Blume–Emery–Griffiths model on the triangular lattice, with J₁, J₂, J₄, K₁, h and D

The infinite triangular lattice consists of the integer points (x, y), with metric R² = x² + xy + y². Each site has a spin S = 0 or ±1, and H = Σ J SᵢSⱼ + Σ K Sᵢ²Sⱼ² + Σ D Sᵢ² − Σ h Sᵢ, counting each pair once, with couplings labelled by symmetry class.

class | R² | example | pairs per site
1 | 1 | (0,0) to (1,0) | 3
2 | 3 | (0,0) to (1,1) | 3
4 | 7 | (0,0) to (2,1) | 6

Bound the ground-state energy per site, E₀, for (J₁, J₂, J₄, K₁, h, D) = (3, −1, 1, 1, 9, 7), (5, −4, −3, 3, 16, 18), (3, −1, −1, −2, 2, −2), (4, 1, 1, −4, 29, 4), (5, 1, 1, 3, 17, 12), (5, 1, 1, 3, 59, 3) and (5, 2, 1, 2, 20, 2).

With spatial averages M = ⟨S⟩, Q = ⟨S²⟩, C = ⟨SᵢSⱼ⟩ and X = ⟨Sᵢ²Sⱼ²⟩, the energy per site is E = 3J₁C₁ + 3J₂C₂ + 6J₄C₄ + 3K₁X₁ − hM + DQ. An inequality that holds in every state of a small cluster can be averaged over all the cluster's symmetry images. That makes it a linear constraint on these moments in any configuration, periodic or not. Below, a, b, c, … are the values on a cluster's sites, in order, and brackets give the classes of their pairs. Each step adds a constraint that the last optimum violates, and minimizes E again. The steps were picked from a wider search, with the final certificate known.

For (3, −1, 1, 1, 9, 7), E = −9M + 7Q + 9C₁ − 3C₂ + 6C₄ + 3X₁. Term by term, E ≥ −27 at the moments (M, Q, C₁, C₂, C₄, X₁) = (1, 0, −1, 1, −1, 0).
On the site a (0,0), the integer N = a has ⟨N⟩ = M and ⟨N²⟩ = Q, so N(N−1) ≥ 0 gives L₁ = −M + Q ≥ 0. It was −1 at the last optimum; now linear programming gives E ≥ −20 at (1, 1, −1, 1, −1, 0).
On (0,0), (1,0) [in class 1], (a+b)(a+b−1) ≥ 0 gives L₂ = −M + Q + C₁ ≥ 0. It was −1; now E ≥ −11 at (1, 1, 0, 1, −1, 0).
On the sites of L₂, −a² − b² + a²b² ≥ −1 in all 3² states, so L₃ = 1 − 2Q + X₁ ≥ 0. It was −1; now E ≥ −10 at (1/2, 1/2, 0, 1, −1, 0).
On (0,0), (1,1) [in class 2], (a−b)(a−b−1) ≥ 0 gives L₄ = Q − C₂ ≥ 0. It was −1/2; now E ≥ −17/2 at (1/2, 1/2, 0, 1/2, −1, 0).
On (0,0), (2,1) [in class 4], −a − b + ab ≥ −1 in all 3² states, so L₅ = 1 − 2M + C₄ ≥ 0. It was −1, but (0, 1/2, −1/2, 1/2, −1, 0) still reaches −17/2.
On the sites of L₂, ab + a²b² ≥ 0 in all 3² states, so L₆ = C₁ + X₁ ≥ 0. It was −1/2; now E ≥ −8 at (0, 1, −1, 1, −1, 1).
On the equilateral triangle a (3,0), b (0,1), c (1,3) [all pairs in class 4], (a+b+c)(a+b+c−1) ≥ 0 gives L₇ = −M + Q + 2C₄ ≥ 0. It was −1; now E ≥ −5 at (0, 1, −1, 1, −1/2, 1).
On (0,0), (1,0), (0,1) [all pairs in class 1], (a+b+c)(a+b+c−1) ≥ 0 gives L₈ = −M + Q + 2C₁ ≥ 0. It was −1; now E ≥ −5/2 at (1/2, 1/2, 0, 1/2, 0, 0).
On (0,0), (1,0), (0,1), add these lines, whose means follow the arrows:
  −(a + b + c) → −3M
  −(a² + b² + c²) → −3Q
  ab + ac + bc → 3C₁
  a²b² + a²c² + b²c² → 3X₁
Over 3³ states the least sum is −2, so L₉ = 2 − 3M − 3Q + 3C₁ + 3X₁ ≥ 0. It was −1; now E ≥ −5/3 at (1/3, 1/3, 0, 1/3, 0, 0).
The certificate is E + 5/3 = (1/4)L₁ + 3L₄ + 3L₇ + (13/4)L₈ + (5/6)L₉ + (1/2)X₁, in which no term is negative. From above, a search of periodic cells suggests S = +1 where x − y ≡ 0 mod 3; otherwise S = 0 (3-site √3×√3 cell). Per cell SᵢSⱼ sums to 0 over 9, 3 over 9 and 0 over 18 pairs, which matches the optimum, so E₀ = −5/3.
Relative to the ordering energy (a uniformly random configuration’s energy minus this one’s), 6 + 5/3 = 23/3, the gap went 330%, 239%, 122%, 109%, 89%, 89%, 83%, 43%, 11%, 0, and dropping one constraint reopens it to 26% (L₄), 57% (L₇), 33% (L₈) or 11% (L₉). Dropping just L₁ costs nothing. For general couplings the multipliers are (3J₂ + 3h + D − 6J₁ − 12J₄)/4 on L₁, −3J₂ on L₄, 3J₄ on L₇, (6J₁ + 3J₂ − h + D)/4 on L₈, (h − 3J₂ − D)/6 on L₉ and (3J₂ + 6K₁ − h + D)/2 on X₁. Varying h alone, the proof holds for 26/3 ≤ h ≤ 10.

For (5, −4, −3, 3, 16, 18), E = −16M + 18Q + 15C₁ − 12C₂ − 18C₄ + 9X₁. With L₁ to L₉, E ≥ −64/3 at (1/3, 1/3, 0, 1/3, 1, 0).
On (0,0), (2,1), (1,2) [bc in class 1; ab, ac in 4], (b+c−a)(b+c−a−1) ≥ 0 gives L₁₀ = −M + 3Q + 2C₁ − 4C₄ ≥ 0. It was −10/3; now E ≥ −70/9 at (7/9, 7/9, 1/3, 7/9, 5/9, 5/9).
On the sites of L₂, (a+b−1)(a+b−2) ≥ 0 gives L₁₁ = 1 − 3M + Q + C₁ ≥ 0. It was −2/9; now E ≥ −23/3 at (2/3, 2/3, 1/3, 2/3, 1/2, 1/3).
On (0,0), (1,0), (2,1) [ab in 1; bc in 2; ac in 4], 2c² + ab − 2ac − 2bc + a²b² ≥ 0 in all 3³ states, so L₁₂ = 2Q + C₁ − 2C₂ − 2C₄ + X₁ ≥ 0. It was −1/3; now E ≥ −17/3 at (2/3, 2/3, 1/3, 1/2, 1/2, 1/3).
On a (−1,−1), b (0,0), c (1,0), d (0,1) [bc, bd, cd in 1; ab in 2; ac, ad in 4], N = b+c+d−a has ⟨N⟩ = 2M and ⟨N²⟩ = 4Q + 6C₁ − 2C₂ − 4C₄, so (N−1)(N−2) ≥ 0 gives L₁₃ = 1 − 3M + 2Q + 3C₁ − C₂ − 2C₄ ≥ 0. It was −1/6; now E ≥ −16/3 at (13/21, 13/21, 1/3, 3/7, 10/21, 5/21).
On the sites of L₈, −a² − b² − c² + a²b² + a²c² + b²c² ≥ −1 in all 3³ states, so L₁₄ = 1 − 3Q + 3X₁ ≥ 0. It was −1/7; now E ≥ −31/6 at (2/3, 2/3, 5/12, 1/2, 13/24, 1/3).
On the sites of L₂, −ab + a²b² ≥ 0 in all 3² states, so L₁₅ = −C₁ + X₁ ≥ 0. It was −1/12; now E ≥ −5 at (1/2, 1/2, 1/6, 1/3, 1/3, 1/6).
The certificate is E + 5 = 2L₁ + (1/2)L₉ + (1/2)L₁₀ + 4L₁₂ + 4L₁₃ + (7/2)L₁₅. Take S = +1 where x − y ≡ 0, 1 mod 4; otherwise S = 0 (4-site cell). Per cell SᵢSⱼ sums to 2 over 12, 4 over 12 and 8 over 24 pairs, which matches the optimum, so E₀ = −5.
Relative to the ordering energy, 16 + 5 = 21, the gap went 78%, 13%, 13%, 3.2%, 1.6%, 0.79%, 0, and dropping one constraint reopens it to 0.63% (L₁), 4.8% (L₁₀), 6.3% (L₁₂), 3.2% (L₁₃) or 0.79% (L₁₅). Dropping just L₉ costs nothing. The simpler choice of S = 0 where x − y ≡ 0 mod 3; otherwise S = +1 (3-site √3×√3 cell) has moments (2/3, 2/3, 1/3, 2/3, 1/3, 1/3), so the certificate's nonzero term is L₁₀ = 2/3, and it lies (1/2)·(2/3) = 1/3 above the lower bound.

For (3, −1, −1, −2, 2, −2), E = −2M − 2Q + 9C₁ − 3C₂ − 6C₄ − 6X₁. With L₁ to L₁₅, E ≥ −39/2 at (−1, 1, −1, 1/2, 1/2, 1).
On the sites of L₁₂, (a+b−c)(a+b−c+1) ≥ 0 gives L₁₆ = M + 3Q + 2C₁ − 2C₂ − 2C₄ ≥ 0. It was −2; now E ≥ −17 at (0, 1, −1/2, 1/2, 1/2, 1).
On the sites of L₁₀, b² + c² − ab − ac + bc − b²c² ≥ 0 in all 3³ states, so L₁₇ = 2Q + C₁ − 2C₄ − X₁ ≥ 0. It was −1/2; now E ≥ −180/11 at (1/11, 1, −5/11, 9/11, 3/11, 1).
On the sites of L₁₂, (a+b−c)(a+b−c−1) ≥ 0 gives L₁₈ = −M + 3Q + 2C₁ − 2C₂ − 2C₄ ≥ 0. It was −2/11; now E ≥ −65/4 at (0, 1, −1/2, 3/4, 1/4, 1).
On the sites of L₁₂, a² + b² + ab − ac − bc − a²b² ≥ 0 in all 3³ states, so L₁₉ = 2Q + C₁ − C₂ − C₄ − X₁ ≥ 0. It was −1/2; now E ≥ −15 at (−1, 1, −1, 0, 0, 1).
On the sites of L₈, 2a² + 2b² + 2c² + 3ab + 3ac + 3bc − a²b² − a²c² − b²c² ≥ 0 in all 3³ states, so L₂₀ = 2Q + 3C₁ − X₁ ≥ 0. It was −2; now E ≥ −44/3 at (1/3, 1, −1/3, 1/3, 1/3, 1).
On the sites of L₁₃, N = b+c+d−a has ⟨N⟩ = 2M and ⟨N²⟩ = 4Q + 6C₁ − 2C₂ − 4C₄, so N(N−1) ≥ 0 gives L₂₁ = −M + 2Q + 3C₁ − C₂ − 2C₄ ≥ 0. It was −1/3; now E ≥ −14 at (0, 1, −1/3, 1/3, 1/3, 1).
The certificate is E + 14 = (1/2)L₁₇ + L₁₉ + (1/2)L₂₀ + 2L₂₁ + 10(1 − Q) + 4(1 − X₁). Take S = −1 where x − y ≡ 0, 1 mod 4; otherwise S = +1 (4-site cell). Per cell SᵢSⱼ sums to −4 over 12, 4 over 12 and 8 over 24 pairs, which matches the optimum, so E₀ = −14.
Relative to the ordering energy, −4 + 14 = 10, the gap went 55%, 30%, 24%, 23%, 10%, 6.7%, 0, and dropping one constraint reopens it to 3.3% (L₁₇), 3.3% (L₁₉), 10% (L₂₀) or 6.7% (L₂₁). For general couplings the multipliers are (3J₂ − 6J₄ − h)/2 on L₁₇, −3J₂ − h on L₁₉, (2J₁ + J₂ + 2J₄ − h)/2 on L₂₀, h on L₂₁, 2J₁ − 2J₂ − 4J₄ − 2h − D on (1 − Q) and J₂ + 2J₄ + 2h − J₁ − 3K₁ on (1 − X₁). Varying h alone, the proof holds for 0 ≤ h ≤ 3.

For (4, 1, 1, −4, 29, 4), E = −29M + 4Q + 12C₁ + 3C₂ + 6C₄ − 12X₁. With L₁ to L₂₁, E ≥ −117/4 at (7/12, 11/12, −1/6, −1, 1/6, 1).
On the sites of L₄, (a+b−1)(a+b−2) ≥ 0 gives L₂₂ = 1 − 3M + Q + C₂ ≥ 0. It was −5/6; now E ≥ −107/4 at (7/12, 11/12, −1/6, −1/6, 1/6, 1).
On the sites of L₂, −a − b + a² + b² + ab − a²b² ≥ 0 in all 3² states, so L₂₃ = −2M + 2Q + C₁ − X₁ ≥ 0. It was −1/2; now E ≥ −80/3 at (1/3, 1, −1/3, −1, −1/3, 1).
On the rhombus a (0,0), b (1,0), c (0,1), d (1,1) [ab, ac, bc, bd, cd in 1; ad in 2], N = a+b+c+d has ⟨N⟩ = 4M and ⟨N²⟩ = 4Q + 10C₁ + 2C₂, so (N−1)(N−2) ≥ 0 gives L₂₄ = 1 − 6M + 2Q + 5C₁ + C₂ ≥ 0. It was −5/3; now E ≥ −160/7 at (4/7, 1, 1/7, −2/7, 1/7, 1).
On the sites of L₄, −a − b + ab ≥ −1 in all 3² states, so L₂₅ = 1 − 2M + C₂ ≥ 0. It was −3/7; now E ≥ −45/2 at (1/2, 1, 0, 0, 0, 1).
The certificate is E + 45/2 = 6L₅ + (7/6)L₂₃ + (13/6)L₂₄ + (5/6)L₂₅ + (8/3)(1 − Q) + (65/6)(1 − X₁). Take S = −1 at (0,0); otherwise S = +1, with periods (2,0), (0,2) (4-site 2×2 cell). Per cell SᵢSⱼ sums to 0 over 12, 0 over 12 and 0 over 24 pairs, which matches the optimum, so E₀ = −45/2.
Relative to the ordering energy, −8/3 + 45/2 = 119/6, the gap went 34%, 21%, 21%, 1.8%, 0, and dropping one constraint reopens it to 7.6% (L₅), 1.6% (L₂₃), 11% (L₂₄) or 1.8% (L₂₅). As C₁ = −(2/3)L₂₃ + (1/3)L₂₄ − (1/3)L₂₅ − (2/3)(1 − Q) + (2/3)(1 − X₁), any configuration within ε of E₀ has −(4/7)ε ≤ C₁ ≤ (2/13)ε.

For (5, 1, 1, 3, 17, 12), E = −17M + 12Q + 15C₁ + 3C₂ + 6C₄ + 9X₁. With L₁ to L₂₅, E ≥ −3 at (0, 0, 0, −1, 0, 0).
On the sites of L₄, (a+b)(a+b−1) ≥ 0 gives L₂₆ = −M + Q + C₂ ≥ 0. It was −1; now E ≥ −5/4 at (1/4, 1/4, 0, 0, 0, 0).
The certificate is E + 5/4 = (19/4)L₁ + (35/4)L₆ + 3L₇ + (5/4)L₂₄ + (7/4)L₂₆ + (1/4)X₁. Take S = +1 at (0,0); otherwise S = 0, with periods (2,0), (0,2) (4-site 2×2 cell). Per cell SᵢSⱼ sums to 0 over 12, 0 over 12 and 0 over 24 pairs, which matches the optimum, so E₀ = −5/4.
Relative to the ordering energy, 12 + 5/4 = 53/4, the gap went 13%, 0, and dropping one constraint reopens it to 36% (L₇), 3.1% (L₂₄) or 13% (L₂₆). Dropping just L₁ or L₆ costs nothing. The simpler choice of S = +1 where x − y ≡ 0 mod 3; otherwise S = 0 (3-site √3×√3 cell) has moments (1/3, 1/3, 0, 1/3, 0, 0), so the certificate's nonzero term is L₂₆ = 1/3, and it lies (7/4)·(1/3) = 7/12 above the lower bound.

For (5, 1, 1, 3, 59, 3), E = −59M + 3Q + 15C₁ + 3C₂ + 6C₄ + 9X₁. With L₁ to L₂₆, E ≥ −79/3 at (2/3, 2/3, 1/3, 1/3, 1/3, 1/3).
On the sites of L₂₄, N = a+b+c+d has ⟨N⟩ = 4M and ⟨N²⟩ = 4Q + 10C₁ + 2C₂, so (N−2)(N−3) ≥ 0 gives L₂₇ = 3 − 10M + 2Q + 5C₁ + C₂ ≥ 0. It was −1/3; now E ≥ −51/2 at (3/4, 3/4, 1/2, 1/2, 1/2, 1/2).
The certificate is E + 51/2 = (9/2)L₃ + 6L₅ + 7L₁₁ + (9/2)L₁₅ + (1/2)L₂₅ + (5/2)L₂₇. Take S = 0 at (0,0); otherwise S = +1, with periods (2,0), (0,2) (4-site 2×2 cell). Per cell SᵢSⱼ sums to 6 over 12, 6 over 12 and 12 over 24 pairs, which matches the optimum, so E₀ = −51/2.
Relative to the ordering energy, 6 + 51/2 = 63/2, the gap went 2.6%, 0, and dropping one constraint reopens it to 3.4% (L₃), 11% (L₅) or 2.6% (L₂₇). Dropping just L₁₁, L₁₅ or L₂₅ costs nothing. For general couplings the multipliers are (3h − 6J₁ − 18J₂ − 36J₄ − 6K₁ − 7D)/12 on L₃, 6J₄ on L₅, (3h − 12J₁ − 18J₂ − 36J₄ − 12K₁ − 2D)/3 on L₁₁, (6J₁ + 18J₂ + 36J₄ + 42K₁ − 3h + 7D)/12 on L₁₅, (6J₂ + h − 6J₁ − 12J₄ − 6K₁ − D)/4 on L₂₅ and (6J₁ + 6J₂ + 12J₄ + 6K₁ − h + D)/4 on L₂₇. Varying h alone, the proof holds for 57 ≤ h ≤ 69. Below 57 the structure is beaten by S = 0 where x − y ≡ 0 mod 3; otherwise S = +1 (3-site √3×√3 cell), with moments (2/3, 2/3, 1/3, 2/3, 1/3, 1/3). Above 69 it is beaten by S = +1 everywhere, with moments (1, 1, 1, 1, 1, 1).

For (5, 2, 1, 2, 20, 2), E = −20M + 2Q + 15C₁ + 6C₂ + 6C₄ + 6X₁. With L₁ to L₂₇, E ≥ −23/3 at (0, 2/3, −1/3, −2/3, −1/3, 1/3).
On the centred triangle a (1,−1), b (−1,0), c (0,0), d (0,1) [ac, bc, cd in 1; ab, ad, bd in 2], N = a+b+c+d has ⟨N⟩ = 4M and ⟨N²⟩ = 4Q + 6C₁ + 6C₂, so N(N−1) ≥ 0 gives L₂₈ = −2M + 2Q + 3C₁ + 3C₂ ≥ 0. It was −5/3; now E ≥ −71/12 at (7/18, 23/36, 1/18, −2/9, −1/8, 11/36).
On a (1,0), b (2,0), c (−1,1), d (0,3) [ab in 1; ac in 2; ad, bc, bd, cd in 4], N = a+b+c+d has ⟨N⟩ = 4M and ⟨N²⟩ = 4Q + 2C₁ + 2C₂ + 8C₄, so (N−1)(N−2) ≥ 0 gives L₂₉ = 1 − 6M + 2Q + C₁ + C₂ + 4C₄ ≥ 0. It was −13/18; now E ≥ −43/8 at (5/24, 11/24, −1/8, −1/24, −1/8, 1/8).
On the rhombus a (0,0), b (1,0), c (0,1), d (1,1), add:
  −2(a + b + c + d) → −8M
  2(ab + ac + bc + bd + cd) → 10C₁
  2ad → 2C₂
  a²b² + a²c² + b²d² + c²d² → 4X₁
Over 3⁴ states the least sum is −2, so L₃₀ = 1 − 4M + 5C₁ + C₂ + 2X₁ ≥ 0. It was −1/4; now E ≥ −5 at (1/3, 7/12, 0, −1/6, 0, 1/4).
The certificate is E + 5 = L₉ + L₂₈ + (3/2)L₂₉ + (3/2)L₃₀. Take S = −1 at (0,0); S = 0 at (1,0); otherwise S = +1, with periods (2,0), (0,2) (4-site 2×2 cell). Per cell SᵢSⱼ sums to −2 over 12, −2 over 12 and −4 over 24 pairs, and the moments are (1/4, 3/4, −1/6, −1/6, −1/6, 1/2), so E₀ = −5.
Relative to the ordering energy, 4 + 5 = 9, the gap went 30%, 10%, 4.2%, 0, and dropping one constraint reopens it to 0.93% (L₉), 14% (L₂₈), 10% (L₂₉) or 4.2% (L₃₀). The simpler choice of S = +1 where x − y ≡ 0 mod 3; otherwise S = 0 (3-site √3×√3 cell) has moments (1/3, 1/3, 0, 1/3, 0, 0), so the certificate's nonzero term is L₂₈ = 1, and it lies 1 above the lower bound.

The searches whose results were kept took 0.5 s.